Carrying a lower bound's operators from one geometry to the next: two C–C π bonds and one lone pair of fluoroacetylene with its C1–C2 bond stretched to 2.00 Å

Fluoroacetylene (C₂HF, SMILES C#CF, with its heavy atoms numbered from the left), with its C1–C2 bond stretched from 1.19 to 2.00 Å. It lies along z. We keep 6 electrons in 5 atom-centred combinations of RHF/cc-pVDZ orbitals, and freeze the other 16. They are 1 = px(F), 2 = px(C1), 3 = px(C2), 4 = py(C1), 5 = py(C2).

Let a_p and b_p remove an up and a down electron from orbital p, and E_pq = a_p†a_q + b_p†b_q. Then H = Σ h_pq E_pq + ½ Σ (pq|rs) (E_pq E_rs − δ_qr E_ps) is defined by these rounded integrals, with h_pq = h_qp and (pq|rs) = (qp|rs) = (rs|pq). Any others are set to zero. That can drop small repulsion integrals, apart from their mean field, which we add to h. With that and the rounding, this H is only a model of the active space. Energies are in millihartree.
h11 = −2537, h22 = −1794, h33 = −2020, h44 = −1815, h55 = −2003, h12 = −1, h13 = −116, h23 = −4, h45 = 7
(11|11) = 931, (11|22) = 160, (11|33) = 354, (11|44) = 170, (11|55) = 367, (22|22) = 556, (22|33) = 250, (22|44) = 496, (22|55) = 245, (33|33) = 601, (33|44) = 247, (33|55) = 532, (44|44) = 547, (44|55) = 250, (55|55) = 584
(13|13) = 4, (15|15) = 2, (23|23) = 4, (24|24) = 27, (35|35) = 30, (45|45) = 4
(11|12) = 6, (11|13) = −9, (11|23) = −10, (11|45) = −24, (22|12) = 6, (22|13) = −5, (22|23) = −12, (22|45) = −7, (33|12) = −2, (33|23) = −17, (33|45) = −13, (44|12) = 5, (44|13) = −5, (44|23) = −11, (44|45) = −9, (55|23) = −14, (55|45) = −15
(23|45) = 3, (24|35) = 2

E₀ is the lowest energy of this finite-basis H for 6 electrons with total spin 0. ⟨H⟩ is linear in the moments γ_pq = ⟨E_pq⟩ and Γ(pq|rs) = ⟨E_pq E_rs⟩ − δ_qr γ_ps, the spin-free one- and two-electron reduced density matrices (RDMs). As H is real, we can take the state to be real, with γ_pq = γ_qp and Γ(pq|rs) = Γ(rs|pq) = Γ(qp|sr). Minimizing ⟨H⟩ over all values of the moments that meet a chosen set of necessary conditions is a semidefinite program, and gives a lower bound (the variational 2-RDM method, or bootstrap).

Our operators are the excitations E_pq, the triplet excitations M_pq = √6 b_p†a_q, the singlet pairs S_pq = b_q a_p + b_p a_q, the triplet pairs T_pq = √6 a_q a_p, the hole pairs S† and T†, and c_p = √2 a_p and c†. The square roots only clear fractions. Averaging a state over all directions of its spin leaves γ and Γ unchanged, so we always do so, for trial states too. Then γ and Γ determine the averages of our operators' products. Normal ordering gives
⟨S_pq†S_rs⟩ = Γ(pr|qs) + Γ(ps|qr)
⟨T_pq†T_rs⟩ = Γ(pr|qs) − Γ(ps|qr)
For holes, add 2δ_pq w_rs + 2δ_rs w_pq − δ_ps w_rq − δ_rq w_ps to each Γ(pq|rs), where w = δ − γ.

The N-representability conditions that we impose are:
- Sum rules, two for the number of electrons and one for the total spin: Σ γ_pp = 6, Σ_r Γ(pq|rr) = 5γ_pq and Σ_r Γ(pr|rq) = −γ_pq.
- Box bounds: 0 ≤ γ_pp ≤ 2, 0 ≤ Γ(pp|qq) ≤ 4, and any other γ is within ±1 and Γ within ±2.
- ⟨A†A⟩ ≥ 0 for each single operator A above.
- The square O†O has ⟨O†O⟩ ≥ 0 for every real combination O of the operators in a chosen basis, so that their moment matrix ⟨A†B⟩ is positive semidefinite. It has a block for each type of operator, and the constant 1 counts as type E. Complete blocks give the P (S, T), Q (S†, T†) and G (E, M) conditions.

This H is small enough to diagonalize, so we do that first. To make a trial state, we take the main kets of the exact lowest state, and optimize and round their amplitudes. This trial state, which we don't normalize, gives an upper bound. In its kets, pq creates the singlet pair a_p†b_q† + a_q†b_p†, and pp creates a_p†b_p†.
ψ = 20|11 23 45⟩ + 16|11 23 44⟩ + 14|11 22 45⟩ + 9|11 33 44⟩ + 8|11 22 55⟩ + 5|11 24 35⟩ − 5|12 33 45⟩ + 4|11 22 44⟩ + 4|11 23 55⟩ + 4|11 33 45⟩ − 4|12 33 44⟩ + 4|13 22 45⟩ + 2|13 22 55⟩ + |13 22 44⟩ − |15 24 33⟩
Its energy is U ≈ −7866.336, and its correlation energy, counted from the determinant of its most occupied natural orbitals, is 141. The orbitals hold 1.93, 1.17, 0.91, 1.21 and 0.79 electrons, each rounded separately. By the gap we mean U minus the lower bound, and by a gain or loss a rise or fall of the lower bound. We also solve with complete blocks beforehand, and use that bound and E₀ to judge our progress and decide when to stop.

We start from 10 operators, and add 25 by a quick search that, after each solve, takes the candidate with the highest estimated gain per operator. That gives this basis:
Complete blocks: T
Block E: all but the constant, E12, E13, E14, E23, E34, E41, E42, E43, E51 and E52
Block S: S22, S44
Block S†: S11†, S13†, S22†, S23†, S33†, S55†
Block T†: T15†, T35†
The bound is then −7966.3.

At each step we look for single operators or small groups that would rule out the current minimizer, and shortlist them, mainly by cheap estimates that use ψ. We try each candidate by solving again, and keep the one that raises the bound most per operator. Those that we show or work through are picked afterwards: the winner, and a sample that favours large gains and violations. Choices are made before rounding, and ties or very near ties are broken arbitrarily. Gains, losses and computed bounds follow from the rounded gaps, so a very small gain or loss shows as zero. Moments, matrix entries, weights and other diagnostics are each rounded from unrounded values, so they can disagree in the last digits, or show as zero when small. Numbers are computed in floating point unless they are called proved. Proved bounds are rounded outwards, and the windows between them come from the printed numbers, as do percentages. By the minimizer we mean the optimal moments, taken near their analytic centre if they aren't unique.

In tables, O combines the new operators, and perhaps some already in the basis, so that its square has a negative average at the minimizer.

Steps 1 to 8, showing only what we keep:
step | gap | add | O | ⟨O†O⟩ | in ψ | gain
1 | 100.0 | E23 | E22 − 0.9 E23 − 0.4 E32 | −0.77 | 0.65 | 20.5
2 | 79.5 | S44† | S22† + S44† | −1.7 | 0.33 | 17.5
3 | 62.0 | E13 | E13 + 0.4 E32 − 0.3 E11 | −0.29 | 0.15 | 4.7
4 | 57.3 | E52 | E53 + 0.9 E35 − 0.7 E52 | −0.56 | 0.61 | 5.5
5 | 51.8 | S45† | S44† + 0.7 S55† + 0.6 S45† | −0.73 | 0.10 | 3.6
6 | 48.2 | E12 | E12 + 0.7 E44 − 0.6 E45 | −0.93 | 0.19 | 3.1
7 | 45.1 | S24†, S34† | S24† + 0.7 S34† | −0.65 | 0.15 | 7.8
8 | 37.3 | S35† | S24† + 0.9 S35† | −2.3 | 0.69 | 1.8

The dual solution is a certificate: it writes ⟨H⟩ as the bound plus nonnegative terms, such as weighted squares. A term's slack is its value in ψ, so the slacks add up to the gap and show where the bound, or ψ, falls short. In a tight certificate, an operator's square can therefore have a large weight only if the operator nearly annihilates ψ. A certificate's split into squares isn't unique, so squares that we quote in different places can come from different splits. If a square averages to −v at the minimizer, forcing it up to zero should raise the bound by about kv²/2, where k is its stiffness. A new operator often gains more than that, since it allows other squares too. One extra solve gives the stiffness of every square: 1/k = gᵀ(∇²Φ)⁻¹g, where g is the gradient of that average with respect to the independent moments, and Φ = −μ Σ log det is the interior-point solver's barrier, summed over the blocks and scalar inequalities, at the central path's point with μ = gap/200.

Step 9. The gap is 35.5. We try 22 candidates, and show 6.
The off-diagonal moments that lower the minimizer's energy most, relative to ψ, are γ13 = 0.31 (0.28 in ψ; coefficient −232 in ⟨H⟩, counting every term with this moment), Γ(35|35) = −0.22 (0.00 in ψ; coefficient 30 in ⟨H⟩) and Γ(45|55) = 0.34 (0.20 in ψ; coefficient −30 in ⟨H⟩).
add | lowest eigenvector of the enlarged matrix | eigenvalue −v | eigenvector's square in ψ | k | kv²/2 | gain
E14 | 0.7 E14 + 0.6 E15 − 0.3 E25 + 0.1 E52 + … | −0.94 | 0.075 | 3.8 | 1.7 | 3.2
E34 | 0.7 E35 − 0.6 E34 + 0.3 E25 + 0.2 E53 + … | −0.54 | 0.11 | 19 | 2.8 | 4.1
M11, M45 | 0.7 M45 − 0.7 M11 | −1.4 | 0.25 | 4.8 | 4.7 | 2.7
M11, M45, M54 | 0.7 M11 − 0.6 M45 − 0.4 M54 | −1.8 | 0.24 | 2.6 | 4.2 | 2.7
M14, M15 | 0.7 M15 − 0.7 M14 | −0.74 | 0.034 | 19 | 5.2 | 3.0
T14† | 0.7 T15† − 0.7 T14† + 0.2 T35† | −0.71 | 0.030 | 14 | 3.5 | 2.6
We keep E34, which moves an electron from py(C1) to px(C2). The new certificate has E34 in the square of E35 + 0.64 E25 + 0.38 E53 − 0.34 E34 + …, with weight 17.

Steps 10 to 12, showing only what we keep:
step | gap | add | O | ⟨O†O⟩ | in ψ | gain
10 | 31.4 | S25† | S24† + 0.4 S25† | −0.16 | 0.045 | 3.1
11 | 28.27 | E43 | E15 + 0.8 E43 + 0.8 E53 + 0.7 E35 | −0.40 | 0.17 | 2.59
12 | 25.68 | E14 | E14 + E15 | −0.46 | 0.11 | 1.90

With 13 operators added, the gap is 23.78. We stop here, and accept this gap against the 17.99 that complete blocks would leave. We try removing each operator in turn, and drop 15 that add little. We keep these, with a gap of 23.97:
Block E: all but the constant, E41, E42 and E51
Block S†: all but S12†, S13†, S14† and S15†

The sum-of-squares certificate for the conditions that we chose, rounded to rational numbers and verified in exact arithmetic, proves E₀ ≥ −7890.31. These are some of its main squares:
weight | operator | slack
111 | E12 + 0.26 E32 + 0.07 E13 + 0.05 E11 + … | 0.4
99 | E22 + 0.87 E44 − 0.59 E55 − 0.59 E33 + … | 12.5
53 | E33 − 0.44 E11 − 0.35 E31 + 0.28 E55 + … | 2.3
22 | E35 + 0.67 E53 + 0.55 E25 − 0.27 E34 + … | 1.6
To see why E12 and E32 go together, note that E12|12 33 45⟩ = E32|11 23 45⟩ and E12|15 24 33⟩ = −0.5 E32|11 23 45⟩. In ψ, |12 33 45⟩, |15 24 33⟩ and |11 23 45⟩ have amplitudes −5, −1 and 20, so they cancel in E12 + 0.23 E32. Its square averages to 0.0046 in ψ, against 0.11 for E12 alone.
Note that E33|11 23 45⟩ = 0.5 E11|11 23 45⟩. So this ket of ψ is annihilated by E33 − 0.5 E11. Its square averages to 0.33 in ψ, against 1.1 for E33 alone.
Note that E35|11 22 45⟩ = −E25|11 23 45⟩. These kets have amplitudes 14 and 20 in ψ, so they cancel in E35 + 0.7 E25. Its square averages to 0.085 in ψ, against 0.30 for E35 alone.

With the trial state, we have proved −7890.31 ≤ E₀ ≤ −7866.33, a window of 23.98, or 17% of ψ's correlation energy. Our earlier diagonalization gave E₀ ≈ −7868.97, so the lower bound is off by 21.34 and the upper by 2.64.

The next geometry: two C–C π bonds and one lone pair of fluoroacetylene with its C1–C2 bond stretched to 2.45 Å. We number each geometry's orbitals to match the last as well as we can, by their names, integrals and mean-field density, and carry each operator over by those numbers. H now has these integrals:
h11 = −2403, h22 = −1791, h33 = −1802, h44 = −1802, h55 = −1800, h12 = −6, h13 = −116, h23 = 14, h45 = 27
(11|11) = 931, (11|22) = 142, (11|33) = 356, (11|44) = 147, (11|55) = 381, (22|22) = 537, (22|33) = 209, (22|44) = 482, (22|55) = 205, (33|33) = 602, (33|44) = 208, (33|55) = 529, (44|44) = 532, (44|55) = 208, (55|55) = 577
(13|13) = 4, (15|15) = 4, (23|23) = 2, (24|24) = 26, (35|35) = 29, (45|45) = 3
(11|12) = 4, (11|13) = −11, (11|23) = −9, (11|45) = −22, (22|12) = 5, (22|13) = −4, (22|23) = −10, (22|45) = −5, (33|23) = −17, (33|45) = −14, (44|12) = 4, (44|13) = −4, (44|23) = −9, (44|45) = −6, (55|23) = −14, (55|45) = −16
(23|45) = 2

As before, we first diagonalize H, solve with complete blocks, and make a trial state:
ψ = 50|11 23 44⟩ + 42|11 22 45⟩ + 18|11 23 45⟩ + 14|11 22 44⟩ − 14|12 33 44⟩ + 13|13 22 45⟩ + 11|11 33 44⟩ + 9|11 22 55⟩ + 5|13 22 44⟩ − 4|12 33 45⟩ + 3|11 24 35⟩ + 3|13 22 55⟩ + 2|22 33 45⟩
Its energy is U ≈ −7475.448. The orbitals hold 1.89, 1.39, 0.71, 1.50 and 0.50 electrons, each rounded separately.

With the same 33 operators, the bound is −7500.80 and the gap is 25.35. This is what removing some of them would lose, for the last H and for this one:
operator | loss before | loss now
E11 | 67.5 | 97.7
E32 | 25.7 | 25.5
E34 | 6.7 | 8.5
E44 | 238.8 | 175.2
E45 | 21.4 | 18.3
S11† | 4.21 | 8.1

Step 1. The gap is 25.35. We try 22 candidates, and show 8.
Terms with most slack, taking at most one from each block: the square of E33 + 0.93 E55 − 0.9 E22 − 0.86 E44 + … with weight 83 has 10.
Off the diagonal, the energy is lowered most by γ13 = 0.42 (0.37 in ψ; coefficient −232 in ⟨H⟩), Γ(35|35) = −0.37 (0.00 in ψ; coefficient 29 in ⟨H⟩), γ45 = 0.44 (0.52 in ψ; coefficient 54 in ⟨H⟩) and γ23 = 0.40 (0.50 in ψ; coefficient 28 in ⟨H⟩).
add | eigenvector | −v | in ψ | k | kv²/2 | gain
E51 | 0.7 E53 + 0.5 E35 + 0.3 E43 − 0.2 E51 + … | −0.047 | 0.22 | 610 | 0.67 | 1.41
M13, M33 | M13 + 0.2 M33 | −0.034 | 0.0042 | 1800 | 1.0 | 1.26
S13, S33, S55 | 0.7 S33 + 0.7 S55 − 0.2 S13 | −0.84 | 0.054 | 37 | 13 | 8.50
S23, S33, S55 | 0.7 S55 + 0.7 S33 − 0.3 S23 | −0.86 | 0.10 | 24 | 8.9 | 7.72
S33, S55 | 0.7 S33 + 0.7 S55 | −0.75 | 0.12 | 40 | 11 | 7.52
S12† | 0.7 S12† + 0.5 S23† − 0.3 S45† − 0.3 S55† + … | −0.052 | 0.16 | 0.14 | <0.01 | 0.43
S13† | 0.6 S13† + 0.5 S11† + 0.3 S55† + 0.3 S45† + … | −0.026 | 0.25 | 71 | 0.02 | 0.91
S15† | S15† + 0.2 S35† − 0.08 S34† + … | −0.020 | 0.0032 | 2500 | 0.50 | 1.01
We keep S33 and S55.

Step 2. The gap is 17.83. We try 22 candidates, and show 10.
Terms with most slack: the square of E33 + E55 − 0.94 E22 − 0.89 E44 + … with weight 74 has 9.8.
(a) The minimizer has γ55 = 0.70 (0.50 in ψ) and Γ(24|52) = −0.17 (−0.33 in ψ; coefficient 0 in ⟨H⟩). For A = T24†, B = T25† and C = T35†,
⟨A†A⟩ = 6 − 3γ22 − 3γ44 + Γ(22|44) − Γ(24|42) = 0.36
⟨A†B⟩ = −3γ45 + Γ(22|45) − Γ(24|52) = −0.70, ⟨B†B⟩ = 6 − 3γ22 − 3γ55 + Γ(22|55) − Γ(25|52) = 1.17
⟨A†C⟩ = Γ(23|45) − Γ(25|43) = −0.47, ⟨B†C⟩ = −3γ23 + Γ(23|55) − Γ(25|53) = −0.74, ⟨C†C⟩ = 6 − 3γ33 − 3γ55 + Γ(33|55) − Γ(35|53) = 2.47
So O = A + 0.7B + 0.3C has ⟨O†O⟩ = −0.42, against 0.14 in ψ.
Adding T24†, T25† and T35† would give the enlarged matrix the lowest eigenvalue −0.27, whose eigenvector's square has stiffness 32, which suggests a gain of 1.2. They gain 1.32.
(b) The minimizer has γ13 = 0.41 (0.37 in ψ; coefficient −232 in ⟨H⟩) and Γ(11|11) = 1.74 (1.79 in ψ). For A = S11†, B = S13† and C = S33†,
⟨A†A⟩ = 4 − 4γ11 + 2Γ(11|11) = 0.000
⟨A†B⟩ = −2γ13 + 2Γ(11|13) = −0.025, ⟨B†B⟩ = 2 − γ11 − γ33 + Γ(11|33) + Γ(13|31) = 0.215
⟨A†C⟩ = 2Γ(13|13) = −0.009, ⟨B†C⟩ = −2γ13 + 2Γ(13|33) = −0.54, ⟨C†C⟩ = 4 − 4γ33 + 2Γ(33|33) = 1.48
So O = A + 0.7B + 0.2C has ⟨O†O⟩ = −0.025, against 0.0014 in ψ.
Adding S13† would give eigenvalue −0.020 and stiffness 1300, so we expect 0.26. It gains 1.13.
Gains from other candidates: E51 → 0.17; M13 and M33 → 1.23; S11, S13 and S23 → 1.42; S13 → 0.98; S23 → 0.20; S45 → 0.02; S14† and S15† → 1.24; S15† → 0.95.
We keep S13†, which puts a singlet pair into px(F) and px(C2). The new certificate has S13† in the square of S11† + 0.22 S13† + 0.07 S33† + …, with weight 155, and its cross terms with S13† supply −148 of the coefficient −232 of γ13 in ⟨H⟩.

With 3 operators added, the gap is 16.70. We stop here, and accept this gap against the 12.21 that complete blocks would leave. We try removing each operator in turn, but drop none.

The sum-of-squares certificate for the conditions that we chose, rounded to rational numbers and verified in exact arithmetic, proves E₀ ≥ −7492.15. These are some of its main squares:
weight | operator | slack
105 | E33 + 0.77 E55 − 0.54 E22 − 0.54 E44 + … | 7.1
105 | E14 + 0.27 E34 + 0.05 E15 + … | 0.3
103 | E12 + 0.3 E32 + 0.05 E11 + 0.03 E13 + … | 0.3
97 | E11 − 0.67 E22 − 0.65 E13 − 0.64 E44 + … | 2.7
Note that E33|11 23 44⟩ = 0.5 E44|11 23 44⟩. So this ket of ψ is annihilated by E33 − 0.5 E44. Its square averages to 0.20 in ψ, against 0.82 for E33 alone.

With the trial state, we have proved −7492.15 ≤ E₀ ≤ −7475.44, a window of 16.71. Our earlier diagonalization gave E₀ ≈ −7477.07, so the lower bound is off by 15.08 and the upper by 1.63.

Here is a summary, with the gap that each H has if we give it the final basis, or complete blocks:
C1–C2 in Å | gap at first | added | dropped | kept | gap then | with the final basis | with complete blocks
2 | 100.0 | 13 | 15 | 33 | 23.97 | 23.60 | 17.99
2.45 | 25.35 | 3 | 0 | 36 | 16.70 | 16.70 | 12.21